Casimir inequalities for a spin-(1, ½, ½) Heisenberg strip with three sites, two triangles and one pendant spin per cell

Each cell n ∈ ℤ has spins aₙ, bₙ and cₙ of lengths 1, ½ and ½ (ħ = 1), and

H = Σₙ [aₙ·bₙ + aₙ·cₙ + cₙ·aₙ₊₁ + aₙ·aₙ₊₁ + cₙ·cₙ₊₁].

Bound the ground-state energy per cell, e, in exact rationals by adding angular momenta.

Bounds and percentage ranges are rounded outwards (lower ends down, upper ends up), but a fraction's decimal after ≈ is rounded to the nearest. The gap and percentages come from the printed bounds.

Averaged over n, let x = ⟨aₙ·bₙ⟩, y = ⟨aₙ·cₙ + cₙ·aₙ₊₁⟩/2, z = ⟨aₙ·aₙ₊₁⟩ and u = ⟨cₙ·cₙ₊₁⟩, so that e = x + 2y + z + u. A block here is two groups of spins, with one coupling inside each and one between them. The pairs in a group of total length A add up to [A(A + 1) − Σs(s + 1)]/2, and groups of lengths A ≥ B have a scalar product in [−B(A + 1), AB]. A block's lowest level, averaged over its images under the lattice's symmetries, is a linear inequality on the means, and a linear program combines these.

Single bonds give x ≥ −1, y ≥ −1, z ≥ −2 and u ≥ −3/4, so e ≥ −1 − 2 − 2 − 3/4 = −23/4 = −5.75.

Blocks of three spins:
- (a₁ + c₁ + a₂)² ≥ 3/4 (spin ½ or more) puts its three pairs' sum at or above (3/4 − 2×2 − 3/4)/2, so 2y + z ≥ −2 (the last optimum had −4).
- c₂·(c₁ + c₃) ≥ −½×(1 + 1), so u ≥ −1/2 (was −3/4).
Then e = x + (2y + z) + u ≥ −1 − 2 − 1/2 = −7/2 = −3.5. An optimal point is x = −1, y = −1/4, z = −3/2, u = −1/2.

Blocks of up to four spins:
- a₂·(a₁ + b₂ + a₃) ≥ −1×(5/2 + 1), so x + 2z ≥ −7/2 (was −4).
- With a₂ + c₂ of length ½ or 3/2, 3 (c₁ + a₃)·(a₂ + c₂) + 5 a₂·c₂ is at least −15/4 − 5 = −35/4 or −45/4 + 5/2 = −35/4, so 11y + 3z + 3u ≥ −35/4.
- With c₁ + c₂ of length 0 or 1, a₂·(c₁ + c₂) + 2 c₁·c₂ is at least 0 − 3/2 = −3/2 or −2 + 1/2 = −3/2, so y + u ≥ −3/4.
Then e = (11/16)x + (5/16)(x + 2z) + (1/8)(11y + 3z + 3u) + (5/8)(y + u) ≥ −11/16 − 35/32 − 35/32 − 15/32 = −107/32 ≈ −3.3438. An optimal point is x = −1, y = −11/32, z = −5/4, u = −13/32. Such blocks of five or six gain nothing in x, y, z and u alone.

Bring in the uncoupled p = ⟨bₙ·cₙ + cₙ·bₙ₊₁⟩/2, which must cancel in the end:
- With a₂ + c₂ of length ½ or 3/2, (a₂ + c₂)·(c₁ + b₂ + a₃) + 2 a₂·c₂ is at least −3/2 − 2 = −7/2 or −9/2 + 1 = −7/2, so x + 4y + z + u + p ≥ −7/2.
- (c₁ + a₂ + b₂ + c₂)² ≥ 3/4 (spin ½ or more) puts its six pairs' sum at or above (3/4 − 3×3/4 − 2)/2, so x + 2y + u + 2p ≥ −7/4.
- With c₁ + c₂ of length 0 or 1, −2 b₂·(c₁ + c₂) + c₁·c₂ is at least 0 − 3/4 = −3/4 or −1 + 1/4 = −3/4, so u − 4p ≥ −3/4.
Then e = (1/3)(x + 4y + z + u + p) + (1/3)(x + 2y + u + 2p) + (1/3)(x + 2z) + (1/12)u + (1/4)(u − 4p) ≥ −7/6 − 7/12 − 7/6 − 1/24 − 3/16 = −151/48 ≈ −3.1458. An optimal point is x = −23/24, y = −5/24, z = −61/48, u = −1/2, p = 1/16.

Bring in the uncoupled q = ⟨aₙ·bₙ₊₁ + bₙ·aₙ₊₁⟩/2, r = ⟨aₙ·cₙ₊₁ + cₙ·aₙ₊₂⟩/2 and t = ⟨aₙ·aₙ₊₂⟩, which must cancel in the end:
- With a₁ + c₁ + b₂ + c₂ + a₃ of length ½, 3/2, 5/2 or 7/2, 7 a₂·(a₁ + c₁ + b₂ + c₂ + a₃) + 2 (a₁·c₁ + a₁·b₂ + a₁·c₂ + a₁·a₃ + c₁·b₂ + c₁·c₂ + c₁·a₃ + b₂·c₂ + b₂·a₃ + c₂·a₃) is at least −7 − 11/2 = −25/2, −35/2 − 5/2 = −20, −49/2 + 5/2 = −22 or −63/2 + 19/2 = −22, so 7x + 18y + 14z + 2u + 4p + 4q + 4r + 2t ≥ −22.
- With a₁ + c₁ + c₂ + a₃ and a₂ + b₂ of lengths (0, ½), (0, 3/2), (1, ½), (1, 3/2), (2, ½), (2, 3/2), (3, ½) or (3, 3/2), 6 (a₂ + b₂)·(a₁ + c₁ + c₂ + a₃) + a₁·c₁ + a₁·c₂ + a₁·a₃ + c₁·c₂ + c₁·a₃ + c₂·a₃ + 16 a₂·b₂ is at least −75/4, 21/4, −95/4, −35/4, −99/4, −75/4, −99/4 or −99/4, so 16x + 14y + 12z + u + 12p + 12q + 2r + t ≥ −99/4.
- With c₁ + a₂ of length ½ or 3/2, −3 b₁·(c₁ + a₂) + c₁·a₂ is at least −3/4 − 1 = −7/4 or −9/4 + 1/2 = −7/4, so y − 3p − 3q ≥ −7/4.
- With a₁ + c₁ and b₂ + a₃ of lengths (½, ½), (½, 3/2), (3/2, ½) or (3/2, 3/2), −3 (a₁ + c₁)·(b₂ + a₃) + 3 a₁·c₁ + b₂·a₃ is at least −3/4 − 3 − 1 = −19/4, −9/4 − 3 + 1/2 = −19/4, −9/4 + 3/2 − 1 = −7/4 or −27/4 + 3/2 + 1/2 = −19/4, so 3y − 3p − 2q − 3r − 3t ≥ −19/4.
- With c₁ + b₂ of length 0 or 1, −a₃·(c₁ + b₂) + c₁·b₂ is at least 0 − 3/4 = −3/4 or −1 + 1/4 = −3/4, so p − q − r ≥ −3/4.
Then e = (61/1190)(7x + 18y + 14z + 2u + 4p + 4q + 4r + 2t) + (2/85)(16x + 14y + 12z + u + 12p + 12q + 2r + t) + (9/34)(x + 2y + u + 2p) + (11/119)(y − 3p − 3q) + (5/119)(3y − 3p − 2q − 3r − 3t) + (101/238)u + (22/119)(u − 4p) + (15/119)(p − q − r) ≥ −671/595 − 99/170 − 63/136 − 11/68 − 95/476 − 101/476 − 33/238 − 45/476 = −2837/952 ≈ −2.9800. An optimal point is x = −1903/1904, y = −715/3808, z = −263/238, u = −1/2, p = 1/16, q = 1745/3808, r = 1349/3808, t = 641/952.

All two-group blocks of up to six among seven consecutive spins (ordered a₁, b₁, c₁, a₂, …), with 13 unknowns, give e ≥ −2.9295 from 12 inequalities, a separate certificate that is not printed. The uncoupled p, q, r and t were picked with hindsight, by trying subsets of the means in this program's certificate.

From above, take products of blocks in which two groups at full length are coupled to their least total spin. The projection theorem gives the moments, and a bond between blocks has their product. Periods of 1, 2 and 3 cells were searched.
- Single spins, repeated every two cells: point a₁, b₂, c₂ up and b₁, c₁, a₂ down. Then x = −1/2, y = (2×1/2 − 2×1/2)/4 = 0, z = −1 and u = −1/4, so e ≤ −7/4 = −1.75.
- Pairs, repeated every two cells: couple c₁ with c₂ to a singlet, so that ⟨c₁·c₂⟩ = −3/4; point a₁, b₂ up and b₁, a₂ down. Then x = −1/2, y = 0, z = −1 and u = (−3/4 + 0)/2 = −3/8, so e ≤ −15/8 = −1.875.
- Up to five spins, repeated every two cells: couple a₁ + b₂ + c₂ (spin 2) with b₁ + a₂ (spin 3/2) to total spin ½, pointing up, so that, for example, ⟨a₁·a₂⟩ = −3/2, ⟨b₁·b₂⟩ = −3/8, ⟨a₁·b₁⟩ = −3/4, ⟨aᶻ₁⟩ = 1/2, ⟨bᶻ₂⟩ = 1/4, ⟨bᶻ₁⟩ = −1/6 and ⟨aᶻ₂⟩ = −1/3; point c₁ down. Then x = −3/4, y = (1/6 + 1/8 − 1/4 − 3/4)/4 = −17/96, z = (−3/2 − 1/6)/2 = −5/6 and u = −1/8, so e ≤ −33/16 = −2.0625.

Numerically, locally translation-invariant density matrices on 9 spins certify e ≥ −2.704 (0.7 s for the best cluster tried), and a matrix-product state of bond dimension 32 certifies e ≤ −2.580 (1 s). The gap between the rational bounds −2.9295 (from all two-group blocks) and −33/16 is 0.867, about 34% of |e| ≈ 2.580. By the numerical bounds, the rational lower bound's own error is 26 to 41% of that gap.

The matrix-product state has x = −0.847, y = −0.154, z = −1.058, u = −0.368, p = 0.050, q = 0.397, r = 0.192 and t = 0.498 (uncertified). Its excess over −2837/952, which includes its own error, is the sum of each inequality's slack times its multiplier:

inequality | slack | multiplier | product
7x + 18y + 14z + 2u + 4p + 4q + 4r + 2t ≥ −22 | 1.303 | 61/1190 | 0.067
16x + 14y + 12z + u + 12p + 12q + 2r + t ≥ −99/4 | 2.224 | 2/85 | 0.052
x + 2y + u + 2p ≥ −7/4 | 0.327 | 9/34 | 0.087
y − 3p − 3q ≥ −7/4 | 0.255 | 11/119 | 0.024
3y − 3p − 2q − 3r − 3t ≥ −19/4 | 1.274 | 5/119 | 0.054
u ≥ −1/2 | 0.132 | 101/238 | 0.056
u − 4p ≥ −3/4 | 0.182 | 22/119 | 0.034
p − q − r ≥ −3/4 | 0.211 | 15/119 | 0.027

These products, from the rounded means, add up to 0.401.

With coupling J on the u bonds, e = x + 2y + z + Ju. Leaving out the uncoupled pairs, the inequalities above give:

J | optimal x, y, z, u | e ≥
0 to 6/11 | −1, −3/8, −5/4, −7/24 | −3 − (7/24)J
6/11 to 2 | −1, −11/32, −5/4, −13/32 | −47/16 − (13/32)J
2 to 4 | −1, −1/4, −5/4, −1/2 | −11/4 − (1/2)J